One biased qubit and two modes with longitudinal and transverse coupling

With Pauli matrices X, Y, Z and untruncated oscillators a and b, in units of a's quantum,
H = 0.5X + a†a + 1.5b†b + 0.5Z(a + a†) + X(b + b†).
Bound the ground energy E from below, by sums of squares and by constraints on the ground state's moments.

Bounds are rounded outwards (lower ones down, upper ones up). Gaps and percentages come from the printed numbers, unless stated otherwise.

H is real and commutes with X(−1)^(a†a). A Ritz state with up to 8 quanta gives E ≤ −1.23608080, which is S ≈ 0.736 below the uncoupled level at −0.500. Dropping the squares A†A with A = 0.5Z + a and 1.5A†A with A = (2/3)X + b leaves −11/12 + 0.5X, so E ≥ −1.4167, a gap of 0.25 S.

Any other squares A†A may be dropped too, if what remains acts on the qubit alone. Letting A combine a, a†, b, b† and qubit operators of the same symmetry gives −1.3090, closing 60% of that gap. Further terms in A, the best pair first, with the runners-up in brackets:
iYb and iYb†: −1.2537, 90% closed (in their place, the pair with iYa would reach about −1.2537 and that with Zb −1.2613).
Zb and Zb†: −1.2397, 98% closed (in their place, the pair with Xa would reach about −1.2481 and that with Za −1.2506).
Xa and Xa†: −1.2381, 99% closed (in their place, the pair with iYa would reach about −1.2397 and that with Za −1.2397).

Pruned and rounded, such a certificate is H = R + Σ Qᵢⱼvᵢ†vⱼ, with Q positive semidefinite and given by its lower triangle:
v = (iY, Z, a, a†, iYb, iYb†, Zb, Zb†),
Q = [0.103; 0.149, 0.885; 0.047, 0.317, 0.953; 0.047, 0.183, 0, 0.047; 0.052, 0.647, 0.061, 0.14, 0.805; 0.071, 0.29, 0.14, 0.061, 0.148, 0.11; −0.005, −0.396, −0.062, −0.071, −0.101, −0.148, 0.487; 0.068, 0.273, 0.071, 0.062, 0.148, 0.101, −0.148, 0.098].
Expanding reproduces H's terms with oscillators, for example:
Za: 0.317 + 0.183 = 0.5
Xb: −0.005 + 0.068 + 0.647 + 0.29 = 1
a†a: 0.953 + 0.047 = 1
b†b: 0.805 + 0.11 + 0.487 + 0.098 = 1.5
b: 0.052 + 0.071 − 0.396 + 0.273 = 0
iYa: −0.047 + 0.047 = 0
b²: 0.148 − 0.148 = 0
iYab: −0.14 + 0.14 = 0
iYb†a: −0.061 + 0.061 = 0
Zab: 0.071 − 0.071 = 0
What remains is R = −1.243, so E ≥ −1.243. This short version closes 96% of the first gap.

Allowing every A that is linear in the oscillators is the same as minimizing ⟨H⟩ over moments of degree 2 with all ⟨A†A⟩ ≥ 0, and gives −1.2381. An eigenstate also has ⟨[H, O]⟩ = 0, which that optimum violates. For example, with shares from unrounded bounds:
[H, Xb] = −1 − 1.5Xb + i(Yab + Ya†b) has the mean 0.014. Imposed alone, it closes 5.2% of what is left.
[H, iYa] = 0.5X − iYa − Za + Xa² + Xa†a − 2(Zab + Zb†a) has the mean −0.0093. Imposed alone, it closes under 1% of what is left.
[H, Za] = −0.5 − iYa − Za − 2i(Yab + Yb†a) has the mean −0.0050. Imposed alone, it closes under 1% of what is left.
A ground state has ⟨O†[H, O]⟩ ≥ 0 as well, since O cannot lower its energy. The cases that limit the fourth moments are
O = a²: ⟨Za†²a + 2a†²a²⟩ ≤ 0.
O = ab: ⟨Xa†b†a + 0.5Za†b†b + 2.5a†b†ab⟩ ≤ 0.
O = b²: ⟨2Xb†²b + 3b†²b²⟩ ≤ 0.

In the table O runs over the products whose commutator fits the degree, and ⟨Oᵢ†[H, Oⱼ]⟩ is a positive matrix.
constraints | moments | lower bound | gap/S | time
degree 2: squares | 17 | −1.2381 | 0.0027 | 10 ms
and [H, O] | 17 | −1.2374 | 0.0018 | 10 ms
and O†[H, O] | 17 | −1.2374 | 0.0018 | 20 ms
degree 4: squares alone | 75 | −1.2381 | 0.0027 | 50 ms
and O†[H, O] for O = a², ab, b² | 75 | −1.236176 | 1.3e-4 | 40 ms
and [H, O] | 75 | −1.236132 | 7.0e-5 | 50 ms
and O†[H, O] | 75 | −1.23608090 | 1.4e-7 | 70 ms
Squares of degree 4 alone gain nothing, as their quartic terms cannot cancel. The solver's residuals are bounded with the ground state's ‖aᵏψ‖ ≤ 0.5ᵏ and ‖bᵏψ‖ ≤ (2/3)ᵏ, which follow from taking those powers for O. Maximizing ⟨H⟩ under the last row's constraints gives E ≤ −1.2360749 with no trial state.

With ⟨H⟩ held below the Ritz bound, the sixth row encloses these moments of the equal mixture of ground states:
moment | first row's optimum (uncertified) | proved
⟨X⟩ | −0.945 | [−0.9531, −0.9528]
⟨Za⟩ | −0.153 | [−0.1484, −0.1482]
⟨Xb⟩ | −0.628 | [−0.6273, −0.6271]
⟨a²⟩ | 0.076 | [0.0741, 0.0742]
⟨a†a⟩ | 0.031 | [0.0290, 0.0292]
⟨b†b⟩ | 0.408 | [0.4092, 0.4095]